One electron on the bare nuclei of C₂H₄OS (SMILES CC(=O)S)

The 8 nuclei of C₂H₄OS are fixed by this idealized Z-matrix, in bohr and degrees:
C1
C2 C1 2.85
O3 C2 2.3 C1 124
S4 C2 3.3 C1 115 O3 180
H5 C1 2.05 C2 109 O3 0
H6 C1 2.05 C2 110 O3 −120
H7 C1 2.05 C2 110 O3 120
H8 S4 2.55 C2 95 C1 180
One nonrelativistic electron in ℝ³ has H = −½Δ − Σ Zᵢ/rᵢ in atomic units. We enclose the deepest levels of this ion, C₂H₄OS³⁹⁺.

Bounds are rounded outwards (lower ones down, upper ones up). Percentages come from the printed numbers.

Near a nucleus Z, the other 7 attract by Φ + U₁ + U₂ + …, where the multipole Uₗ has the angular mean square (Mₗrˡ)²/(2l+1), so M₁ is the field. Its 1s level should be near e = −Z²/2 − Φ. Distances are shown rounded, but all sums use them unrounded.
S4: Φ = 6/5.19 + 6/3.3 + 8/4.90 + 1/6.96 + 2×1/5.60 + 1/2.55 ≈ 5.500, so e ≈ −133.500. The fields, 0.55 from C2, 0.33 from O3, 0.22 from C1, 0.15 from H8 and 3 more, combine to M₁ = 1.11; M₂ = 0.233 and M₃ = 0.068.

Cutting space into disjoint balls and their exterior, with Neumann conditions, lowers every level. For a nucleus alone in a ball of radius d, the slopes of hydrogen's regular s and p solutions at Zd give floors, in units of Z²: S (d = 1) has its first two levels above −0.501×256 and −0.126×256; O (d = 0.7) has no level under −0.503×64; C (d = 0.7) has no level under −0.522×36; H (d = 0.6) has no level under −2.557. In O3's ball the others attract by at most Σ Z/(distance − 0.7) ≈ 6/3.85 + 6/1.6 + 16/4.20 + 1/4.10 + 2×1/5.17 + 1/4.04, which rounds up to 10.0. The exterior's potential is harmonic, so it is lowest on some ball's surface. For each ball, here are that attraction, the floors under its first two levels, and the floor under the potential on its surface.
ball | others | first | second | surface
C1 | 10.9 | −29.7 | – | −19.5
C2 | 15.2 | −34.0 | – | −23.8
O3 | 10.0 | −42.2 | – | −21.5
S4 | 7.4 | −135.7 | −39.7 | −23.4
H8 (the worst H) | 13.1 | −15.7 | – | −14.8
So at most one level lies under ρ = −42.2, set by O3's first level, and the ground energy is at least −135.7, against −800 for the united atom. The balls tried give no ρ a full hartree above the 1s levels of C and O, so those aren't enclosed.

With that count, Temple's lower bound lies about σ²/(−42.2 − e) under the energy of a trial function with variance σ². A plain 1s has σ² ≈ M₁²/Z² + 9M₂²/2Z⁴ + 45M₃²/Z⁶. The factor 1 + Σ Uₗ(1/(lZ²) + r/((l+1)Z)), over l ≤ L, cancels those multipoles and gains about 9M₁²/4Z⁴ + 15M₂²/2Z⁶ + 525M₃²/8Z⁸.
S4: σ² ≈ 1.11²/256 + 0.233²/14564 + 0.068²/372827 ≈ 0.0048, and with every remainder bounded it is at most 0.0048, costing 0.0048/91.3 = 5.3×10⁻⁵. Polarizing gains 4.2×10⁻⁵ + 2.4×10⁻⁸ + 7.1×10⁻¹¹, and leaves σ² ≤ 4.1×10⁻⁶, 2.7×10⁻⁸, 1.3×10⁻⁸ for L = 1, 2, 3.

Temple's and Ritz's bounds take 80 ms of interval arithmetic. The table has the level's enclosure without polarization, its widths before rounding as L grows, and the best enclosure.
level | near | L=0 | widths at L=1, 2, 3 | best | width/Φ
1 | S4 | [−133.499832, −133.499778] | 4×10⁻⁸, 3×10⁻¹⁰, 1×10⁻¹⁰ | [−133.499821088, −133.499821087] | 2×10⁻⁸%

To more digits S4's e is in [−133.4997790, −133.4997789], so level 1 lies between 4.20×10⁻⁵ and 4.22×10⁻⁵ below it. The balls' −135.7 was 1.6% too low.